H₂⁺ at a bond length of 4 in a spheroidal cavity, lowest σu state: a two-sided bound from Temple's inequality, and the terms that raise the lower bound

An electron moves around two fixed nuclei on the z axis: A, of charge 1, at z = −2, and B, of charge 1, at z = 2. Its distances are a from A and b from B. A hard wall confines it to a + b ≤ 20. E is the lowest level with angular momentum 0 about the z axis that is odd in z. In atomic units, without the constant Coulomb energy between A and B,
  H = −∇²/2 + V, with V = −1/a − 1/b.
The task is to bound E from both sides, without a basis set. Proved bounds are rounded outwards at each step, starting from unrounded values. The window and the final percentages come from the printed energies, and a number after “at most” is rounded up.

Use the prolate spheroidal coordinates λ = (a + b)/4 and μ = (a − b)/4, and let p = λ² − μ², so that 1 ≤ λ ≤ 5, −1 ≤ μ ≤ 1 and V = −λ/p. The lowest state is unique and has no nodes beyond those that its symmetry forces, so it is χ times a function of λ and μ that is even in μ, where χ = z. As ∇²χ = 0, ∇²(χf) = χΔf, where Δf = ∇²f + 2∇χ·∇f/χ. Then
  |∇λ|² = (λ² − 1)/(4p), |∇μ|² = (1 − μ²)/(4p), ∇λ·∇μ = 0, Δλ = λ/p − 1/(2λp), Δμ = 1/(2μp) − μ/p.

Let E₁ be the next level among states of this form, or the start of their continuum if there is none. On these states (H − E)(H − E₁) ≥ 0, as no level lies between. For a trial state with mean ⟨H⟩ < E₁ and variance σ² = ⟨H²⟩ − ⟨H⟩², that gives
  ⟨H⟩ − σ²/(E₁ − ⟨H⟩) ≤ E ≤ ⟨H⟩ (Temple's inequality).
E₁ may be replaced by a proved lower bound that is still above ⟨H⟩, but not by a variational estimate, which is too high. So first bound E₁ from below.

Share the kinetic energy between K = −κ∇²/2 − 1/a − 1/b and L = −η²∇²/2, with κ + η² = 1.
Take K first, without the wall. In every state of this symmetry ⟨1/a⟩ = ⟨1/b⟩, so both nuclei may be put at A. Dropping the condition on parity can then only lower each level. The result is hydrogen-like, with levels −2/(κn²), and among all states with this angular momentum about the axis there is one with n = 1 below those with n = 2. So its two lowest levels are at least K₀ = −2/κ and K₁ = −1/(2κ).
Now take L. The spheroid lies inside a sphere of radius 10, which has lower levels. The kinetic energy's levels are η²j²/200, where for the two lowest of this symmetry j is the first zero of the Bessel function of order 3/2 (j² > 20.19) or 7/2 (j² > 48.83). So its two lowest levels are at least L₀ = 0.1009η² and L₁ = 0.2441η².
By Weyl's inequality, E₁ is at least K₁ + L₀ and at least K₀ + L₁. Scan η from 0 to 0.95 in steps of 0.05. Some of the results, including the best, are:
  η | K₁ + L₀ | K₀ + L₁
  0 | −0.500 | −2.000
  0.3 | −0.541 | −2.176
  0.6 | −0.745 | −3.038
  0.9 | −2.550 | −10.329
The best is η = 0, which proves E₁ ≥ −0.500.

So use E₁ ≥ −0.5. Now take ψ = χwP exp(−S), where w = 5 − λ vanishes on the wall. For any function g,
  H(χg exp(−S)) = χ(Wg + ∇S·∇g − Δg/2) exp(−S), with W = V + ΔS/2 − |∇S|²/2.
The variance is the mean square of Hψ/ψ − ⟨H⟩, the deviation of the local energy. Each round shows how much of it lies in a few regions, but chooses its term by scanning a fixed list of 12 terms for P and 3 for S. A constant in a denominator is tried at two values, and the better is used. Terms are ranked by the lower bound that they give. The best term, one of the next four, the one with the lowest ⟨H⟩ and a few drawn at random are shortlisted and optimized more thoroughly, and the best of them is kept. A large variational calculation, which is no part of the proof, is done first to set the regions and the constants, to measure gains and to judge when to stop.
The tables below are only computed. Those of the shortlists use unrounded values, and leave out near-ties with the best. For each state that is kept, P is optimized again after S is rounded, and ⟨H⟩ and σ² are enclosed by quadrature with rigorous error bounds.

Start with S = 2.8λ and P = 1.
Then ⟨H⟩ ≈ −0.6605 and σ² ≤ 0.0679. Temple's correction is at most 0.0679/0.160 ≤ 0.425, which proves −1.086 ≤ E ≤ −0.660.

Round 1. Of four regions, which may overlap, those with the most variance are:
  region | probability | share of σ² | mean deviation there
  min(a, b) < 0.46 | 7% | 52% | −0.46
  λ < 1.06 | 12% | 48% | 0.07
  μ² < 0.2 | 14% | 14% | 0.23
With all the parameters optimized again for each shortlisted term:
  term | its coefficient | ⟨H⟩ | σ² | lower bound
  1/(1 + λ + μ) + 1/(1 + λ − μ) in P | −2.2 | −0.69152 | 0.00314 | −0.7079
  μ²/λ in P | 0.86 | −0.69422 | 0.00207 | −0.7049
  λ² in S | −0.42 | −0.66692 | 0.0574 | −1.011
  μ² in P | 0.83 | −0.69172 | 0.00415 | −0.7134
  λ³ in P | 0.22 | −0.66734 | 0.0598 | −1.025
Keep μ²/λ in P. Rounded, S = 2.3λ and P = 1 + 0.9μ²/λ.
Then ⟨H⟩ ≈ −0.69432 and σ² ≤ 0.00211. Temple's correction is at most 0.00211/0.194 ≤ 0.0109, which proves −0.7053 ≤ E ≤ −0.6943.

Round 2. Of four regions, which may overlap, those with the most variance are:
  region | probability | share of σ² | mean deviation there
  λ < 1.06 | 9% | 33% | −0.034
  λ > 1.99 | 6% | 12% | −0.046
  μ² < 0.2 | 8% | 33% | −0.031
With all the parameters optimized again for each shortlisted term:
  term | its coefficient | ⟨H⟩ | σ² | lower bound
  λ²μ² in P | 0.14 | −0.69496 | 0.00123 | −0.7013
  λμ⁴ in P | 0.13 | −0.69462 | 8.35×10⁻⁴ | −0.6989
  μ⁴ in P | 0.14 | −0.69436 | 0.00118 | −0.7004
  1/(1 + λ + μ) + 1/(1 + λ − μ) in P | −4.5 | −0.69493 | 9.50×10⁻⁴ | −0.6998
  1/λ² in P | 0.34 | −0.69499 | 0.00133 | −0.7018
Keep λμ⁴ in P, although 1/λ² in P gives a lower ⟨H⟩. Rounded, S = 2.43λ and P = 1 + 0.63μ²/λ + 0.13λμ⁴.
Then ⟨H⟩ ≈ −0.694610 and σ² ≤ 8.39×10⁻⁴. Temple's correction is at most 8.39×10⁻⁴/0.194 ≤ 0.00433, which proves −0.69895 ≤ E ≤ −0.69461.

Round 3. Of four regions, which may overlap, those with the most variance are:
  region | probability | share of σ² | mean deviation there
  λ < 1.06 | 9% | 17% | −0.032
  λ > 1.99 | 6% | 38% | −0.066
  μ² < 0.2 | 8% | 23% | 0.019
With all the parameters optimized again for each shortlisted term:
  term | its coefficient | ⟨H⟩ | σ² | lower bound
  μ² in P | −0.061 | −0.694689 | 8.10×10⁻⁴ | −0.69885
  λ² in S | −0.12 | −0.695389 | 2.60×10⁻⁴ | −0.69672
  1/λ² in P | 0.24 | −0.695400 | 1.76×10⁻⁴ | −0.69630
Keep 1/λ² in P. Rounded, S = 2.26λ and P = 1 + 0.75μ²/λ + 0.16λμ⁴ + 0.24/λ².
Then ⟨H⟩ ≈ −0.6953958 and σ² ≤ 1.78×10⁻⁴. Temple's correction is at most 1.78×10⁻⁴/0.195 ≤ 9.13×10⁻⁴, which proves −0.696309 ≤ E ≤ −0.695395.

Round 4. Of four regions, which may overlap, those with the most variance are:
  region | probability | share of σ² | mean deviation there
  λ < 1.06 | 9% | 11% | 0.002
  λ > 1.99 | 7% | 35% | −0.017
  μ² < 0.2 | 8% | 33% | 0.015
With all the parameters optimized again for each shortlisted term:
  term | its coefficient | ⟨H⟩ | σ² | lower bound
  1/(1 + λ) in P | 1.6 | −0.695432 | 1.33×10⁻⁴ | −0.69611
  μ⁶ in P | no gain (meaning under about 1% of what is left to gain)
  μ⁴ in S | no gain
  1/(3 + λ + μ) + 1/(3 + λ − μ) in P | 3.0 | −0.695419 | 1.41×10⁻⁴ | −0.69614
  λ² in S | −0.033 | −0.695442 | 1.58×10⁻⁴ | −0.69625
Keep 1/(1 + λ) in P, although λ² in S gives a lower ⟨H⟩. Rounded, S = 2.17λ and P = 1 + 1.33μ²/λ + 0.25λμ⁴ + 0.33/λ² + 1.6/(1 + λ).
Then ⟨H⟩ ≈ −0.6954333 and σ² ≤ 1.34×10⁻⁴. Temple's correction is at most 1.34×10⁻⁴/0.195 ≤ 6.88×10⁻⁴, which proves −0.696122 ≤ E ≤ −0.695433.

Round 5. Of four regions, which may overlap, those with the most variance are:
  region | probability | share of σ² | mean deviation there
  λ < 1.06 | 9% | 21% | 0.003
  λ > 1.99 | 7% | 39% | −0.015
  μ² < 0.2 | 8% | 20% | 0.005
With all the parameters optimized again for each shortlisted term:
  term | its coefficient | ⟨H⟩ | σ² | lower bound
  λ³ in P | 0.024 | −0.6955118 | 8.56×10⁻⁵ | −0.695950
  1/(1 + λ + μ) + 1/(1 + λ − μ) in P | −24 | −0.6954744 | 9.16×10⁻⁵ | −0.695943
  μ² in S | −0.21 | −0.6954991 | 3.37×10⁻⁵ | −0.695672
Keep μ² in S, although λ³ in P gives a lower ⟨H⟩. Rounded, S = 1.87λ − 0.2μ² and P = 1 − 4.13μ²/λ − 0.16λμ⁴ − 2.1/λ² − 18.4/(1 + λ).
Then ⟨H⟩ ≈ −0.6955002 and σ² ≤ 3.40×10⁻⁵. Temple's correction is at most 3.40×10⁻⁵/0.195 ≤ 1.75×10⁻⁴, which proves −0.695676 ≤ E ≤ −0.695500.

Round 6. Of four regions, which may overlap, those with the most variance are:
  region | probability | share of σ² | mean deviation there
  min(a, b) < 0.46 | 8% | 8% | −0.0011
  λ > 1.99 | 7% | 71% | −0.010
  μ² < 0.2 | 8% | 10% | within ±0.00005
With all the parameters optimized again for each shortlisted term:
  term | its coefficient | ⟨H⟩ | σ² | lower bound
  λ² in S | −0.065 | −0.69553859 | 9.50×10⁻⁶ | −0.6955872
  λ² in P | −0.034 | −0.69554766 | 2.24×10⁻⁶ | −0.6955591
  λ in P | −0.14 | −0.69554677 | 2.31×10⁻⁶ | −0.6955586
  λ³ in P | −0.011 | −0.69554760 | 3.22×10⁻⁶ | −0.6955641
Keep λ in P, although λ² in P gives a lower ⟨H⟩. Rounded, S = 1.74λ − 0.26μ² and P = 1 − 0.448μ²/λ + 0.002λμ⁴ − 0.254/λ² − 3.91/(1 + λ) − 0.1415λ.
Then ⟨H⟩ ≈ −0.69554668 and σ² ≤ 2.37×10⁻⁶. Temple's correction is at most 2.37×10⁻⁶/0.195 ≤ 1.22×10⁻⁵, which proves −0.6955589 ≤ E ≤ −0.6955466.
In one more round, the best term closes less than a fifth of the gap from the last table's best bound to the large calculation's E, so stop here.

The window is 1.2×10⁻⁵ wide. The large variational calculation gives E ≈ −0.6955490 and E₁ ≤ −0.228 (computed). So 80% of the window lies below E, and a better bound on E₁ could cut Temple's correction by at most 59%.